Choosing moments to bound the energy of a wheel with 6 spokes in the Hubbard model

The seven sites have one orbital each, and the 12 bonds are 1–2–…–7, 1–6, 1–7, 2–7, 3–7, 4–7 and 5–7. The Hamiltonian is H = −t Σ hᵢⱼ + U Σ nᵢ↑nᵢ↓, where hᵢⱼ = Σσ (c†ᵢσ cⱼσ + h.c.) hops along a bond. Here t = −1 and U = 8, so energies are in units of |t|.

E₀ is the lowest energy of this finite lattice model with eight electrons. Which of nine families of constraints raise a lower bound on it most?

Bounds are rounded outwards (lower ones down, upper ones up), and in the table of candidates, shares between 1.5% and 2% are rounded down. Unless stated otherwise, gaps and percentages come from the printed numbers.

The one-electron levels are −2, −1.646, −1 (twice), 1 (twice) and 3.646, so eight free electrons close a shell below a gap of 2.000, at a total of −11.29. With the interaction, the best determinant found, which breaks spin symmetry with |n↑ − n↓| up to 0.82, gives E₀ ≤ 3.385, and a Lanczos vector of spin 0 over 1225 determinants gives E₀ ≤ 2.213. Their difference, 1.172, serves as the correlation energy.

A ground state makes the matrix ⟨A†B⟩ positive semidefinite for A, B in any list of operators, and has ⟨A†(Σnᵢ − 8)⟩ = 0, so the least ⟨H⟩ under these conditions is a lower bound. The first list has 1, cᵢσ, nᵢ, nᵢ↑nᵢ↓, cᵢ↑cᵢ↓, the spins Sᵢ and their adjoints. Averaging over spin rotations and the 12 permutations of the sites that preserve H leaves 29 unknown moments, and the bound is −3.292. No state has the optimal moments found. They make site 1 empty, single and double with probabilities p₀ = 0.000, p₁ = 0.896 and p₂ = 0.104, for which Cauchy–Schwarz limits √(⟨h₁₂⟩² + ⟨h₁₆⟩² + ⟨h₁₇⟩²) to √(8p₁)(√p₀ + √p₂) = 0.86, yet they have √(1.126² + 1.126² + 0.756²) = 1.76.

At site 1 the equations of motion are
  [c₁↑, H] = c₂↑ + c₆↑ + c₇↑ + 8n₁↓c₁↑,
  [n₁↓c₁↑, H] = 8n₁↓c₁↑ + (n₁↓c₂↑ − S⁻₁c₂↓ + c†₂↓c₁↑c₁↓) + (n₁↓c₆↑ − S⁻₁c₆↓ + c†₆↓c₁↑c₁↓) + (n₁↓c₇↑ − S⁻₁c₇↓ + c†₇↓c₁↑c₁↓).
They suggest some of these nine candidates, each taken together with adjoints, spin-rotated images and i ↔ j:
- Hubbard operators: nᵢ↓cᵢ↑ on the 7 sites
- hops: Σσ c†ᵢσ cⱼσ on the 12 bonds
- singlet pairs: cᵢ↑cⱼ↓ − cᵢ↓cⱼ↑ on the 12 bonds
- spin-dressed electrons: Sᶻᵢcⱼ↑ + S⁻ᵢcⱼ↓ on the 12 bonds
- pair-dressed holes: c†ⱼ↓cᵢ↑cᵢ↓ on the 12 bonds
- spin twists: Sᵢ×Sⱼ on the 12 bonds
- spin-dressed Hubbard operators: Sᶻᵢ(nⱼ↓ − ½)cⱼ↑ + S⁻ᵢ(nⱼ↑ − ½)cⱼ↓ on the 12 bonds
- distant spin dressings: Sᶻᵢcₖ↑ + S⁻ᵢcₖ↓ on the 9 pairs i, k two bonds apart
- two-site density matrices: ρ ⪰ 0 on the 12 bonds

Each round tries every candidate left. The table gives the share of the remaining gap that it closes, and the best is kept. A row ends when its family is kept. We stop after six rounds. Figures for sets whose bounds aren't printed use unrounded values.

candidate | round 1 | round 2 | round 3 | round 4 | round 5 | round 6
Hubbard operators | 83%
hops | 38% | 0% | 0.1% | 0.2% | 11% | 14%
singlet pairs | 40% | 0% | 0% | 0% | 0% | 1.6%
spin-dressed electrons | 0% | 52%
pair-dressed holes | 39% | 3% | 10% | 16% | 15%
spin twists | 0% | 0% | 6% | 0% | 0% | 0%
spin-dressed Hubbard operators | 0% | 22% | 33% | 52%
distant spin dressings | 0% | 37% | 49%
two-site density matrices | 33% | 0% | 0.2% | <0.1% | 15% | 15%

round | added | moments | largest block | seconds for the kept set | E₀ ≥ | gap/correlation energy
1 | Hubbard operators | 38 | 6 | 0.03 | 1.280 | 80%
2 | spin-dressed electrons | 85 | 13 | 0.07 | 1.768 | 38%
3 | distant spin dressings | 133 | 18 | 0.2 | 1.986 | 19%
4 | spin-dressed Hubbard operators | 223 | 25 | 0.3 | 2.104 | 9.3%
5 | pair-dressed holes | 326 | 32 | 0.4 | 2.120 | 7.9%
6 | two-site density matrices | 326 | 32 | 0.3 | 2.134 | 6.7%

The spin-dressed electrons work together with the Hubbard operators: they raise the bound by under 0.001 in round 1, but by 0.488 in round 2. Once the Hubbard operators are in, the gain from singlet pairs falls from 2.209 to under 0.001. Leaving one family out of the final set multiplies its gap by 20 (Hubbard operators), 3.4 (spin-dressed electrons), 2.6 (distant spin dressings), 2.3 (spin-dressed Hubbard operators), 1.18 (pair-dressed holes) and 1.18 (two-site density matrices).

Here are some uncertified moments of the optima found, beside the symmetry-averaged trial state's. Spin correlations are left out where the energy needn't fix them yet.

moment | round 1 | round 2 | round 6 | trial state
⟨n₁⟩ | 1.121 | 1.113 | 1.112 | 1.111
⟨n₇⟩ | 1.275 | 1.322 | 1.327 | 1.332
⟨n₁↑n₁↓⟩ | 0.151 | 0.148 | 0.150 | 0.150
⟨n₇↑n₇↓⟩ | 0.321 | 0.360 | 0.368 | 0.374
⟨h₁₂⟩ | −0.752 | −0.707 | −0.682 | −0.675
⟨h₁₇⟩ | −0.674 | −0.665 | −0.655 | −0.652
⟨S₁·S₂⟩ | – | −0.315 | −0.292 | −0.279
⟨S₁·S₇⟩ | – | −0.105 | −0.074 | −0.073

The mean occupations per one-electron orbital, each rounded on its own, are:

level | round 1 | round 2 | round 6 | trial state
−2.000 | 2.000 | 1.900 | 1.801 | 1.792
−1.646 | 1.855 | 1.919 | 1.906 | 1.908
−1.000 | 1.480 | 1.509 | 1.540 | 1.537
1.000 | 0.540 | 0.472 | 0.496 | 0.499
3.646 | 0.104 | 0.220 | 0.221 | 0.229

With the multipliers checked in interval arithmetic, the families kept give 2.134 ≤ E₀ ≤ 2.213. For other values of U, here is the bracket with the first list and Hubbard operators, and the share of it that one more family closes.

U | −8 | −2 | 1 | 2 | 4 | 16
E₀ ≤ | −35.548 | −16.268 | −9.079 | −7.045 | −3.477 | 11.439
E₀ ≥ | −36.448 | −16.479 | −9.136 | −7.243 | −4.028 | 10.441
hops | 0% | 0% | 0% | 0% | 0% | 0%
singlet pairs | 0% | 0% | 0% | 0% | 0% | 0%
spin-dressed electrons | 11% | 29% | 52% | 54% | 55% | 52%
pair-dressed holes | 13% | 7% | 3% | 2% | 2% | 2%
spin twists | 0% | 0% | 0% | 0% | 0% | 0%
spin-dressed Hubbard operators | 7% | 17% | 19% | 19% | 20% | 28%
distant spin dressings | 3% | 15% | 25% | 27% | 30% | 48%
two-site density matrices | 0% | 0% | 0% | 0% | 0% | 3%